Combining N-representability conditions on a budget: 7 electrons in 6 orbitals of AlSe at 1.93 Å

AlSe, with its nuclei 1.93 Å apart along z. We keep 7 electrons in 6 localized ROHF/def2-SVP orbitals of the doublet, and freeze the other 40. Filled in the mean field: 1 = σ(Al–Se), 2 = πx(Al–Se), 3 = πy(Al–Se). Half filled: 4 = sp(Al). Empty: 5 = πx*(Al–Se), 6 = πy*(Al–Se).

H = Σ h_pq E_pq + ½ Σ (pq|rs)(E_pq E_rs − δ_qr E_ps), where E_pq = a_p†a_q + b_p†b_q, and a and b annihilate up and down electrons. Our bounds are for this finite model, defined by these rounded integrals, with h_pq = h_qp, (pq|rs) = (qp|rs) = (rs|pq) and all others zero. All energies are in millihartree.
h11 = −2875, h22 = −2298, h33 = −2298, h44 = −1757, h55 = −1732, h66 = −1732, h14 = 221, h25 = 148, h36 = 148
(11|11) = 506, (11|22) = 375, (11|33) = 375, (11|44) = 278, (11|55) = 299, (11|66) = 299, (22|22) = 378, (22|33) = 339, (22|44) = 220, (22|55) = 267, (22|66) = 250, (33|33) = 378, (33|44) = 220, (33|55) = 250, (33|66) = 267, (44|44) = 359, (44|55) = 283, (44|66) = 283, (55|55) = 292, (55|66) = 264, (66|66) = 292
(12|12) = 53, (13|13) = 53, (14|14) = 35, (15|15) = 17, (16|16) = 17, (23|23) = 20, (24|24) = 5, (25|25) = 48, (26|26) = 6, (34|34) = 5, (35|35) = 6, (36|36) = 48, (45|45) = 37, (46|46) = 37, (56|56) = 14
(11|14) = −68, (11|25) = −16, (11|36) = −16, (22|14) = −48, (22|25) = −53, (22|36) = −43, (33|14) = −48, (33|25) = −43, (33|36) = −53, (44|14) = 28, (44|25) = 30, (44|36) = 30, (55|14) = 5, (55|25) = 16, (55|36) = 11, (66|14) = 5, (66|25) = 11, (66|36) = 16
(12|15) = 8, (12|24) = −5, (12|45) = 16, (13|16) = 8, (13|34) = −5, (13|46) = 16, (14|25) = 23, (14|36) = 23, (15|24) = 6, (15|45) = 18, (16|34) = 6, (16|46) = 18, (23|26) = −5, (23|35) = −5, (23|56) = 9, (24|45) = 8, (25|36) = 37, (26|35) = 6, (26|56) = 3, (34|46) = 8, (35|56) = 3

What is the best lower bound on the energy E of the lowest doublet that we can find, if the conditions that we add to P, Q and G may cost 2500 in all? The variational 2-RDM (two-electron reduced density matrix) lower bound, or bootstrap, is a semidefinite program. Its unknowns are the one- and two-body moments (expectation values), and it minimizes ⟨H⟩ under conditions that the true state meets. The moments that it finds, the minimizer, need not be those of any state. They can be taken real, and averaged over spin rotations and the changes of orbitals' signs that leave H unchanged. For an open shell, averaging over rotations makes the program smaller but the bound weaker. We start with the sum rules ⟨N⟩ = 7, ⟨E_pq N⟩ = 7⟨E_pq⟩ and ⟨S²⟩ = ¾, and with ⟨O†O⟩ ≥ 0 for every O that removes two electrons (the P condition), adds two (Q) or moves one (G).

For orbital 1, say, n1 = E11, m1 = 2 − n1, q1 = n1 − 1, S1 is its spin, and z1, s1 and d1 project on zero, single and double occupation. A configuration lists the number of electrons in each orbital. The upper bound comes from a truncated configuration-interaction (CI) trial state, here CI in the configurations 222100, 211111, 202120, 220102, 212110, 221101, 112210, 121201, 122020, 122002, 201121 and 210112, at −9961.419. Its main configurations, with their weights rounded down, are 222100 95.9%, 211111 1.1%, 202120 0.64%, 220102 0.64%, 212110 0.56%, 221101 0.56%. We build several such states with the help of full CI, which is affordable here, and pick one with a small error. Full CI also guides the search, by showing how much is left to gain. Numbers are computed in floating point unless they are called proved. Proved bounds are rounded outwards. Unproved energies and gains can be off by 1 in their last digit, as we round them so that they add up. Working uses the printed numbers, an expectation value given without working uses the unrounded moments, and a 0 may be a small number rounded.

P, Q and G give −9965.400, which leaves a gap of 3.981. We show a few of the moments, rounded, in units of 10⁻⁴. We mostly pick ones that differ a lot from the trial state's, or that a test below depends on.
moment | meaning | trial state | minimizer
d5 | πx*(Al–Se) doubly occupied | 76 | 151
d6 | πy*(Al–Se) doubly occupied | 76 | 151
q4 | excess electrons in sp(Al) | 8 | 150
s4 | sp(Al) singly occupied | 9967 | 9838
S2·S5 | spin correlation of πx(Al–Se) and πx*(Al–Se) | −96 | −106
S3·S6 | spin correlation of πy(Al–Se) and πy*(Al–Se) | −96 | −106
E52E63 | electrons from πx(Al–Se) to πx*(Al–Se) and from πy(Al–Se) to πy*(Al–Se) | −2018 | −2257
Against the trial state, the minimizer changes the terms of H that move no electrons by +5.37. Among the others, it saves most on moving two electrons from πx(Al–Se) and πy(Al–Se) to πx*(Al–Se) and πy*(Al–Se) (−1.73), then an electron from σ(Al–Se) to sp(Al) (−1.29), then two electrons from σ(Al–Se) and sp(Al) to πx*(Al–Se) (−0.94).

Erdahl's T1 condition is ⟨O†O + OO†⟩ ≥ 0 for any sum O of products of three annihilators. The three-body terms cancel. T2 is like T1, but for products of a creator followed by two annihilators. The negative eigenvalues of the whole T1 matrix, over spin orbitals, add up to −1257 in those units, with most weight on products of the orbitals 245 (12%), 346 (12%), 445 (10%) and 446 (10%). Those of T2 add up to −4329, led by 5†25 (7%), 6†36 (7%), 5†36 (5%) and 6†25 (5%).

To find the numbered tests, we scan thousands of simple inequalities at the minimizer, and pick a few that it breaks, favouring short ones with a large estimated gain.

(1) The spin of πx*(Al–Se) can't pair fully with πx(Al–Se) and πy*(Al–Se) at once. They have spin j ≤ 1, and its product with a spin ½ is at least −(j + 1)/2. So S5·(S2 + S6) ≥ −s5.
⟨s5 + S2·S5 + S5·S6⟩ = 80 + (−106) + (−23) = −49, which is impossible. The trial state gives 68.

(2) The spin of πy(Al–Se) can couple to πy*(Al–Se) only while that holds one electron, and S3·S6 is −¾ in a singlet and ¼ in a triplet. So S3·S6 ≥ −¾ s6.
⟨¾ s6 + S3·S6⟩ = ¾(80) + (−106) = −46, which is impossible. The trial state gives 44.

(3) An odd number of electrons in σ(Al–Se), πx*(Al–Se) and πy*(Al–Se) leaves a net spin. With Y = m1 − 2 q4 − n5 − n6 + 1 and T = S1 − S5 − S6, Y + 2Tz is odd, so its square is at least 1, and averaging over rotations gives 3Y² + 4T² ≥ 3.
⟨Y²⟩ = ⟨5 + 3 m1 − 4 q4 − n5 − n6 + 2 z1 − 4 s4 + 2 d5 + 2 d6 − 4 m1q4 − 2 m1n5 − 2 m1n6 + 4 q4n5 + 4 q4n6 + 2 n5n6⟩ = 50000 + 3(71) − 4(150) − 382 − 382 + 2(8) − 4(9838) + 2(151) + 2(151) − 4(−12) − 2(92) − 2(92) + 4(−108) + 4(−108) + 2(305) = 9543
⟨T²⟩ = ⟨¾ s1 + ¾ s5 + ¾ s6 − 2 S1·S5 − 2 S1·S6 + 2 S5·S6⟩ = ¾(54) + ¾(80) + ¾(80) − 2(4) − 2(4) + 2(−23) = 98.5
⟨3Y² + 4T² − 3⟩ = 3(9543) + 4(98.5) − 30000 = −977, which is impossible. The trial state gives 852. Mixing in 977/1829 ≈ 53% of the trial state would repair it, so alone it can close at most that much of the gap.

(4) W = 2 S3·S6 + S5·S6 vanishes unless πy*(Al–Se) has an unpaired electron. If only orbital 3 has one too, W ≥ −3/2, and if only 5 has, W ≥ −¾. If both have, W is ¾ in the quartet and −¾ ± ½√3 in the doublets. So, rounding down, W ≥ −(13/8) s6.
⟨(13/8) s6 + 2 S3·S6 + S5·S6⟩ = (13/8)(80) + 2(−106) + (−23) = −105, which is impossible. The trial state gives 89.

Braces limit O to some orbitals. Three sets in braces give the orbitals for each of O's three factors. Doublet or quartet limits O to that spin. We can ask that a few orbitals have a positive reduced density matrix, with only the electron numbers and spins that the other orbitals can complete. Its higher moments are new unknowns, shared with any other condition on those orbitals.
A condition's cost is its number of Lagrange multipliers: one for an equation or inequality, and r(r + 1)/2 for each spin block with r rows, which makes 2034 for P, Q and G. Its least eigenvalue is that of its matrix at the current minimizer, in the moments' units, with a row for each distinct product of operators. Its gain is the rise in the bound when we add it and solve again. A density matrix has a row for each allowed state. Higher moments are chosen to make the least eigenvalue as large as possible, even where kept conditions share them.
These are the candidates, each tried on its own. Some come from the tests. The others are of types drawn at random, with any orbitals picked from many choices for a large estimated gain, at this minimizer or at the one with another candidate added.
condition | cost | least eigenvalue | gain
(a) (3) alone | 1 | – | 0.299
(b) (2) for every choice of orbitals | 30 | – | 0.078
(c) density matrices of {2,4,5}, {2,5,6} and {3,4,6} | 312 | −5.8 | 1.390
(d) T2 on {2,5}†{1,4,6}{2,4,5} | 731 | −81 | 0.390
(e) density matrix of {2,3,5,6} | 846 | −1.4 | 1.285
(f) density matrix of {1,3,4,6} | 846 | −1.9 | 1.517
(g) doublet T1 on {2,5}{2,3,4,6}{1,2,3,4,5} | 1035 | −65 | 1.582
(h) quartet T2 on {1,2,3,4,5} | 1275 | −61 | 0.356

Do the gains add? We try some pairs.
conditions | cost | sum of their gains | gain together
(a) and (b) | 31 | 0.377 | 0.334
(a) and (f) | 847 | 1.816 | 1.517
(a) and (g) | 1036 | 1.881 | 1.583
(a) and (h) | 1276 | 0.655 | 0.536
(b) and (c) | 342 | 1.468 | 1.390
(b) and (e) | 876 | 1.363 | 1.285
(b) and (f) | 876 | 1.595 | 1.579
(b) and (h) | 1305 | 0.434 | 0.376
(c) and (e) | 1158 | 2.675 | 1.665
(d) and (e) | 1577 | 1.675 | 1.469
(e) and (g) | 1881 | 2.867 | 2.026
(e) and (h) | 2121 | 1.641 | 1.444
Of these pairs, (c) and (e) overlap most, by 1.010. No pair gains much more than its parts.

These are all the combinations that fit the budget and leave no room for another candidate.
conditions | cost | sum of their gains | gain together
(a), (b), (c), (d) and (e) | 1920 | 3.442 | 1.783
(a), (b), (c), (d) and (f) | 1920 | 3.674 | 2.163
(a), (b), (c), (d) and (g) | 2109 | 3.739 | 1.898
(a), (b), (c), (d) and (h) | 2349 | 2.513 | 1.599
(a), (b), (c), (e) and (f) | 2035 | 4.569 | 2.412
(a), (b), (c), (e) and (g) | 2224 | 4.634 | 2.128
(a), (b), (c), (e) and (h) | 2464 | 3.408 | 1.765
(a), (b), (c), (f) and (g) | 2224 | 4.866 | 2.394
(a), (b), (c), (f) and (h) | 2464 | 3.640 | 2.237
(a), (b), (d), (e) and (f) | 2454 | 3.569 | 2.394
(a), (b), (g) and (h) | 2341 | 2.315 | 1.688
We keep (a), (b), (c), (e) and (f). Adding up the separate gains would have chosen (a), (b), (c), (f) and (g), and lost 0.018.

The gap is now 1.569. What is still wrong with the minimizer?
moment | meaning | trial state | minimizer
m1 | holes in σ(Al–Se) | 33 | 52
m1n5 | holes in σ(Al–Se) times electrons in πx*(Al–Se) | 23 | 59
S5·S6 | spin correlation of πx*(Al–Se) and πy*(Al–Se) | −24 | −36
E41 | an electron from σ(Al–Se) to sp(Al) | −42 | −18
E41E52 | electrons from σ(Al–Se) to sp(Al) and from πx(Al–Se) to πx*(Al–Se) | −405 | −535
Against the trial state, the minimizer changes the terms of H that move no electrons by +2.53. Among the others, it saves most on moving an electron from σ(Al–Se) to sp(Al) (−0.77), then two electrons from σ(Al–Se) and πx(Al–Se) to sp(Al) and πx*(Al–Se) (−0.64), then two electrons from πx(Al–Se) and πy(Al–Se) to πx*(Al–Se) and πy*(Al–Se) (−0.61).

The negative eigenvalues of T1 add up to −64, led by 255 (18%), 225 (15%), 245 (7%) and 145 (7%). Those of T2 add up to −248, led by 1†15 (7%), 5†44 (5%), 4†45 (5%) and 2†25 (4%).

T2′ extends T2 by letting each of its two squares add its own single annihilators, on any of the same orbitals, to O.
Leaving out each addition in turn would lose 0.000, 0.000, 0.224, 0.261 and 0.747. So (2) for every choice of orbitals, for one, could now be dropped. For comparison, P, Q and G would leave 1.742 with all of T1 at a cost of 2695, or 1.013 with all of T2′ at a cost of 30201.

For the member of the multiplet with Sz = S, which S₊ annihilates, instead of the average over rotations, P, Q and G alone would cost 5772 and leave an energy gap of 2.092.

For the conditions that we kept, the Lagrange multipliers write H as a constant plus terms with nonnegative expectation values (a sum-of-squares certificate, too long to print). Rounding them and the trial state, checking in exact arithmetic and rounding the result outwards proves −9962.989 ≤ E ≤ −9961.418.
Evaluating the certificate in the trial state shows where the remaining gap is, rounded so as to add up: 0.112 in P, 0.255 in Q, 0.791 in G, 0.061 in the density matrices of {2,4,5}, {2,5,6} and {3,4,6}, 0.093 in the density matrix of {2,3,5,6} and 0.257 in the density matrix of {1,3,4,6}. The other conditions have under 0.001 each. Full CI gives −9962.160, so 0.741 of the gap is the trial state's own error.